A donor in a flat parabolic wire

The confinement has ω_x = 0.1. In effective atomic units and without spin, H = ½p² + 0.005x² − 1/r. Enclose E, the lowest level with odd parity under x → −x and even parity under y → −y, in the 2D continuum.

Bounds, including intermediate ones, are rounded outwards (lower ones down, upper ones up), and each ε up to which W ≥ 0 is proved is rounded down. Gaps and percentages come from the printed numbers.

Expanded, H = H₀ − 1/r with H₀ = ½p² + 0.005x². Its normal modes have Ω = 0.1 along x, with one quantum of 0.1 for the odd parity, and motion along y is free. So its spectrum in the sector starts at E₀ = 0.15.

Dropping the harmonic terms leaves the Coulomb level n = 3/2, so E ≥ −2/9. Giving 0.455p² to the attraction puts its level n = 3/2 at −(2/9)/0.91. Then H₀ − 0.455p² starts at 0.15·√0.09 ≥ 0.0450. Together, E ≥ −0.1993. From above, the trial function r e^(−λr) with n, abs(m) = 3/2, 1 has ⟨H⟩ = 0.5λ² − (2/3)λ + 0.01875/λ², and λ = 0.75 gives E ≤ −0.1854.

To prove E ≥ ε, show that H − ε has no negative eigenvalue. For a share t of the kinetic energy, write H − ε = [t(p² + λ²)/2 − 1/r] + W. The bracket is diagonal in the Sturmians, which are Coulomb functions with the common exponent λ and ⟨1/r⟩ = 1. Its entries are tλn − 1, with n = radial nodes + |m| + ½, so only the first few are negative. If W ≥ 0, then W ≥ WP(PWP)⁻¹PW for any projector P (Aronszajn), and with P on a few Sturmians that leaves a finite matrix. For one function φ, with w = ⟨s, Wφ⟩ on each Sturmian s, the determinant changes sign, so that one negative eigenvalue is lifted, if ⟨φ, Wφ⟩ + Σw²/(tλn − 1) < 0. Sturmians left out of a table have w = 0.

Take t = 0.798, λ = 0.8 and ε = −0.1882. Then H₀ − 0.399p² starts at 0.15·√0.202 ≥ 0.067416. That is at least ε + tλ²/2 = 0.06716, so W ≥ 0. For the single Sturmian φ with n, abs(m) = 3/2, 1,
  Wφ = [0.2424/r − 0.1318 + 0.005x²]φ.
The table has each operator's element between s and φ at λ = 1. By scaling, w is their sum with the weights −0.1318/0.8 = −0.16475 and 0.005/0.8³ ≈ 0.0097656, plus 0.2424 for s = φ.
s (n, abs(m)) | overlap | x² | w | tλn − 1 | w²/(tλn − 1)
3/2, 1 | 3/2 | 45/8 | 0.05021 | −0.0424 | −0.05946
5/2, 1 | −√3/2 | −45√3/8 | 0.04753 | 0.596 | 0.003790
7/2, 1 | 0 | 45√6/16 | 0.06728 | 1.2344 | 0.003667
7/2, 3 | 0 | 21√10/16 | 0.04053 | 1.2344 | 0.001331
9/2, 1 | 0 | −9√10/16 | −0.01737 | 1.8728 | 1.6e-4
9/2, 3 | 0 | −3√70/16 | −0.01532 | 1.8728 | 1.3e-4
The last column and ⟨φ, Wφ⟩ = 0.05021 add up to −1.7e-4 < 0. That lifts the bracket's only negative entry, so E ≥ −0.1882.

A mixture φ = Σ c·s does better, at t = 0.79, λ = 0.8 and ε = −0.188. Then H₀ − 0.395p² starts at 0.15·√0.21 ≥ 0.068738. That covers ε + tλ²/2 = 0.0648. With ⟨X⟩ for ⟨s, Xφ⟩ at λ = 0.8,
  w = ⟨s, Wφ⟩ = 0.168·n·c − 0.132⟨1⟩ + 0.005⟨x²⟩.
s (n, abs(m)) | c | ⟨1⟩ | ⟨x²⟩ | w | tλn − 1 | w²/(tλn − 1)
3/2, 1 | 20 | 38.58 | 225.3 | 1.074 | −0.052 | −22.18
5/2, 1 | −1 | −23.008 | −365.59 | 0.7891 | 0.58 | 1.074
7/2, 1 | −1 | −2.6072 | 185.22 | 0.6823 | 1.212 | 0.3841
7/2, 3 | 0 | 0 | 152.44 | 0.7622 | 1.212 | 0.4793
9/2, 1 | 0 | 2.4206 | 58.594 | −0.02655 | 1.844 | 3.8e-4
9/2, 3 | 0 | 0 | −21.73 | −0.1087 | 1.844 | 0.0064
11/2, 1 | 0 | 0 | −83.98 | −0.4199 | 2.476 | 0.071
11/2, 3 | 0 | 0 | −40.46 | −0.2023 | 2.476 | 0.017
13/2, 1 | 0 | 0 | 20.55 | 0.1028 | 3.108 | 0.0034
13/2, 3 | 0 | 0 | 13.00 | 0.06500 | 3.108 | 0.0014
Here Σ cw = 20.01 and the last column sums to −20.14. Their total is negative, so E ≥ −0.188.

Now P takes all Sturmians with n ≤ N. The upper bound is Rayleigh–Ritz's in the same shells, with its own λ, and both are checked in interval arithmetic.
N | functions | λ | t | lower | upper | gap/binding | seconds, given λ
3/2 | 1 | 0.8 | 0.798 | −0.18814 | −0.1854 | 0.0081 | 0.01
5/2 | 2 | 1 | 0.57 | −0.18795 | −0.18680 | 0.0034 | 0.009
7/2 | 4 | 0.8 | 0.797 | −0.187666 | −0.187562 | 3.1e-4 | 0.01
11/2 | 9 | 0.8 | 0.79 | −0.1876411 | −0.1876356 | 1.6e-5 | 0.009
15/2 | 16 | 1.2 | 0.41 | −0.18763810 | −0.18763768 | 1.2e-6 | 0.01
21/2 | 30 | 1.2 | 0.41 | −0.1876378754 | −0.1876378732 | 6.5e-9 | 0.01
The binding energy obeys 0.3376378732 ≤ E₀ − E ≤ 0.3376378754, and relative gaps use its lower end. The earlier lower bounds fall short of the best upper one by 10% (free atom), 3.5% (shared kinetic energy), 0.17% (one-function projection) and 0.11% (mixture). For a host like InAs (mass 0.023, permittivity 15) the energy unit is 2.78 meV, so this level lies about 0.939 meV below E₀.

Perturbation theory from −2/9 adds 0.0421875 at first order, and −0.01271 (|m| = 1) and −0.001791 (|m| = 3) at second order. Its total, −0.19454, is below the best lower bound by 2.0% of the binding energy.

At N = 11/2 and λ = 0.8, a small t leaves more Sturmians with tλn < 1, and a large t makes W ≥ 0 fail sooner:
t | 1/(tλ) | W ≥ 0 is proved up to ε = | lower
0.08 | 15.6 | 0.1182 | none found
0.2 | 6.25 | 0.0701 | −0.1889
0.4 | 3.13 | −0.0119 | −0.187653
0.79 | 1.58 | −0.1841 | −0.1876411
0.89 | 1.40 | −0.2351 | −0.2351

The best Ritz function's moments (uncertified), with the first trial's in brackets, are ⟨1/r⟩ ≈ 0.495 (0.500), ⟨x²⟩ ≈ 6.00 (6.67) and ⟨y²⟩ ≈ 2.35 (2.22). The weights of abs(m) = 1, 3 and 5 are 0.9980, 0.0019 and 1.5e-5.

Varying a factor on the confining frequencies:
factor | E₀ | binding at least | at most
0.3 | 0.045 | 0.26353 | 0.26354
0.7 | 0.105 | 0.30887 | 0.30888
1 | 0.15 | 0.33763 | 0.33764
1.4 | 0.21 | 0.37112 | 0.37116

The sector's lowest level of H + gx² is concave in g, and its slope is the mean ⟨x²⟩. So the chords between lower bounds at ±g and E ≤ −0.1876378732 enclose that mean.
g | lower at g | lower at −g | mean ≥ | ≤
0.002 | −0.1760905582 | −0.2001914490 | 5.77 | 6.28
0.0001 | −0.1870393787 | −0.1882388446 | 5.984 | 6.010
0.00002 | −0.1875179796 | −0.1877578702 | 5.9946 | 5.9999